Casimir bounds for Ni₇Cu₂ as a strip of 7 edge-sharing triangles

Sites 1, 2, 4, 5, 6, 8, 9 are Ni²⁺ (s = 1); sites 3, 7 are Cu²⁺ (s = 1/2). H = Σ J Sᵢ·Sⱼ over 15 bonds (model values, cm⁻¹):
J = 40 on 1–3, 3–5, 5–7, 7–9
J = 20 on 2–3, 3–4, 6–7, 7–8
J = 12 on 2–4, 4–6, 6–8
J = 4 on 1–2, 4–5, 5–6, 8–9
Bound E₀, the lowest of its 8748 energies, by splitting H into solvable pieces.

Bounds are rounded outwards (lower ones down, upper ones up). Gaps, the slack and its shares come from the printed numbers.

If H is a sum of pieces, E₀ is at least the sum of their lowest eigenvalues. S(A) sums the spins on the sites A, so S(A)² = Σ s(s+1) + 2Σ Sᵢ·Sⱼ. Two such spins of sizes a and b, coupled to c (written a ⊗ b → c), have S(A)·S(B) = [c(c+1) − a(a+1) − b(b+1)]/2. Images are under (1 9)(2 8)(3 7)(4 6).

Minimizing each bond, E₀ ≥ −4×4×1×(1 + 1) − 4×40×(1/2)×(1 + 1) − 4×20×(1/2)×(1 + 1) − 3×12×1×(1 + 1) = −344. That would need S₄·S(2,3,5,6) = −3×2 − 1 = −7, below its minimum −4.5.

A star is a site with some of its neighbours. A linear program shares the couplings among stars:
  20 S₃·S(1,2,4,5) ≥ −20×(1/2)×(4 + 1) = −50; likewise S₇·S(5,6,8,9)
  4 S₄·S(2,5,6) ≥ −4×1×(3 + 1) = −16; likewise S₆·S(4,5,8)
  4 S₂·S(1,4) ≥ −4×1×(2 + 1) = −12; likewise S₈·S(6,9)
  20 S₃·S(1,5) ≥ −20×(1/2)×(2 + 1) = −30; likewise S₇·S(5,9)
  2 S₄·S(2,6) ≥ −2×1×(2 + 1) = −6; likewise S₆·S(4,8)
  2 S₂·S₄ ≥ −2×1×(1 + 1) = −4; likewise S₆·S₈
Pairs in several pieces get their full J: 2×20 = 40 on 1–3, 3–5; 2×4 + 2×2 = 12 on 2–4, 4–6 (and pairs equivalent by symmetry). So E₀ ≥ −2×50 − 2×16 − 2×12 − 2×30 − 2×6 − 2×4 = −236. No weights do better: ⟨Sᵢ·Sⱼ⟩ = −1 on 1–2, 1–3, 4–5, 4–6, 5–6, 7–9, 8–9; −0.5 on 2–3, 3–4, 3–5, 5–7, 6–7, 7–8; −2 on 2–4, 6–8 obeys all such inequalities at this energy. But it makes S(2,3,4)² = 4.75 + 2×(−2×0.5 − 2) = −1.25, below its minimum 0.75.

Adding triangles:
  10 S₃·S(1,2,4,5) ≥ −10×(1/2)×(4 + 1) = −25; likewise S₇·S(5,6,8,9)
  2 S(1,2,3)² ≥ 2×(1/2)×(3/2) = 1.5; likewise S(7,8,9)²
  3 S(2,3,4)² ≥ 3×(1/2)×(3/2) = 2.25; likewise S(6,7,8)²
  26 S₃·S(1,5) ≥ −26×(1/2)×(2 + 1) = −39; likewise S₇·S(5,9)
  2 S(3,4,5)² ≥ 2×(1/2)×(3/2) = 1.5; likewise S(5,6,7)²
  6 S₄·S(2,6) ≥ −6×1×(2 + 1) = −18; likewise S₆·S(4,8)
Pairs in several pieces get their full J: 26 + 10 + 4 = 40 on 1–3, 3–5; 10 + 6 + 4 = 20 on 2–3, 3–4; 2×6 = 12 on 2–4, 4–6 (and pairs equivalent by symmetry). Subtract the squares' s(s+1) terms, 14×0.75 + 28×2 = 66.5. So E₀ ≥ −2×25 + 2×1.5 + 2×2.25 − 2×39 + 2×1.5 − 2×18 − 66.5 = −220. Bicliques such as S(1,4)·S(2,3) gain nothing.

S(A)², S(B)² and S(A)·S(B) commute, so mixed pieces are solvable too, bonded or not:
  20 S₃·S(1,2,4,5) + (5/3) S(1,2,4,5)² is least at 1/2 ⊗ 3 → 5/2: 20×(−2) + (5/3)×12 = −20 [2 images]
  −(2/3) S₁·S(2,4) + S(2,4)² is least at 1 ⊗ 0 → 1: −(2/3)×0 + 0 = 0 [2 images]
  −(8/3) S₁·S(4,5) + (2/3) S(4,5)² is least at 1 ⊗ 2 → 3: −(8/3)×2 + (2/3)×6 = −4/3 [2 images]
  20 S₃·S(1,5) + S(1,5)² is least at 1/2 ⊗ 2 → 3/2: 20×(−3/2) + 6 = −24 [2 images]
  6 S₄·S(2,6) ≥ −6×1×(2 + 1) = −18; likewise S₆·S(4,8)
  −(8/3) S₅·S(1,2) + (2/3) S(1,2)² is least at 1 ⊗ 2 → 3: −(8/3)×2 + (2/3)×6 = −4/3 [2 images]
  −(2/3) S₅·S(2,4) + (1/3) S(2,4)² is least at 1 ⊗ 1 → 2: −(2/3)×1 + (1/3)×2 = 0 [2 images]
Pairs in several pieces get their full J: 10/3 + 4/3 − 2/3 = 4 on 1–2, 4–5; 2×20 = 40 on 1–3, 3–5; 10/3 − 2/3 − 8/3 = 0 on 1–4, 2–5; 10/3 + 2 − 2×8/3 = 0 on 1–5; 6 + 10/3 + 2 + 2/3 = 12 on 2–4; 2×6 = 12 on 4–6 (and pairs equivalent by symmetry). Subtract the squares' s(s+1) terms, 28×2 = 56. So E₀ ≥ −2×20 − 2×4/3 − 2×24 − 2×18 − 2×4/3 − 56 = −556/3.

Any state's mean energy bounds E₀ from above. A collinear state with 2, 3, 6, 7 down frustrates 2–3, 4–5, 6–7, 8–9 and gives −4×20 − 3×12 − 2×10 − 2×4 + 2×4 + 2×10 = −116. In a coupled state Sᵢ acts as gᵢS(A) (projection theorem), with g = 1 at first. Joining A to B adds the energy K times the product S(A)·S(B), where K = Σ J gᵢgⱼ over the bonds between them:
  Align S(2,6) to 2: g = 1/2.
  Align S(4,8) to 2: g = 1/2.
  Align S(5,9) to 2: g = 1/2.
  S(2,6) with S(4,8), 2 ⊗ 2 → 0: product (0 − 6 − 6)/2 = −6, K = 3×12×(1/2)×(1/2) = 9, energy −54.
  S(5,9) with S₇, 2 ⊗ 1/2 → 3/2: product (3.75 − 6 − 0.75)/2 = −1.5, K = 2×40×(1/2) = 40, energy −60; g scales by (6 − 1.5)/3.75 = 6/5 and −1/5.
  S₁ with S(5,7,9), 1 ⊗ 3/2 → 5/2: product (8.75 − 2 − 3.75)/2 = 1.5, K = 0, energy 0; g scales by (2 + 1.5)/8.75 = 2/5 and 3/5.
  S(1,5,7,9) with S₃, 5/2 ⊗ 1/2 → 2: product (6 − 8.75 − 0.75)/2 = −1.75, K = 40×(2/5) + 40×(9/25) = 30.4, energy −53.2.
So E₀ ≤ −54 − 60 − 53.2 = −167.2, with S = 2 carried by S(1,3,5,7,9).

method | certified E₀ | relative gap to −175.84
15 bonds | ≥ −344.00 | 95.6%
+ 65 stars | ≥ −236.00 | 34%
+ 7 triangles | ≥ −220.00 | 25%
+ 6 bicliques | ≥ −220.00 | 25%
14 pieces as above | ≥ −185.34 | 5.4%
best mixed pieces found (0.3 s) | ≥ −184.13 | 4.7%
SDP, ⟨O†O⟩ ≥ 0 for O linear in the spins (20 moments, <0.1 s) | ≥ −281.48 | 60%
SDP, O quadratic (330 moments, 0.2 s) | ≥ −177.47 | 0.93%
collinear | ≤ −116.00 | 34%
coupled | ≤ −167.20 | 4.9%
diagonalization (blocks ≤ 385, 0.1 s) | −175.85 to −175.84 | 0

Uncertified ⟨Sᵢ·Sⱼ⟩, averaged over images, in the ground state (coupled state in brackets): −0.276 (0.000) on 1–2, −0.762 (−0.725) on 1–3, 0.025 (0.000) on 2–3, −1.699 (−1.500) on 2–4, −0.068 (0.000) on 3–4, −0.696 (−0.690) on 3–5, −0.044 (0.000) on 4–5, −1.179 (−1.500) on 4–6. The last split's slack, −175.84 + 185.34 = 9.5, divides among its pieces by how far their means in that state (from unrounded correlations) exceed their minima:
piece | mean | minimum | share with images
−(8/3) S₅·S(1,2) + (2/3) S(1,2)² | −0.27 | −4/3 | 22%
−(8/3) S₁·S(4,5) + (2/3) S(4,5)² | −0.49 | −4/3 | 18%
6 S₄·S(2,6) | −17.27 | −18 | 15%
20 S₃·S(1,2,4,5) + (5/3) S(1,2,4,5)² | −19.30 | −20 | 15%
20 S₃·S(1,5) + S(1,5)² | −23.38 | −24 | 13%
−(2/3) S₁·S(2,4) + S(2,4)² | 0.60 | 0 | 13%
−(2/3) S₅·S(2,4) + (1/3) S(2,4)² | 0.18 | 0 | 4%

Diagonalization finds S = 2 for the ground state. It puts other total spins, led by 3, above −173.43, so at least 2.41 cm⁻¹ higher.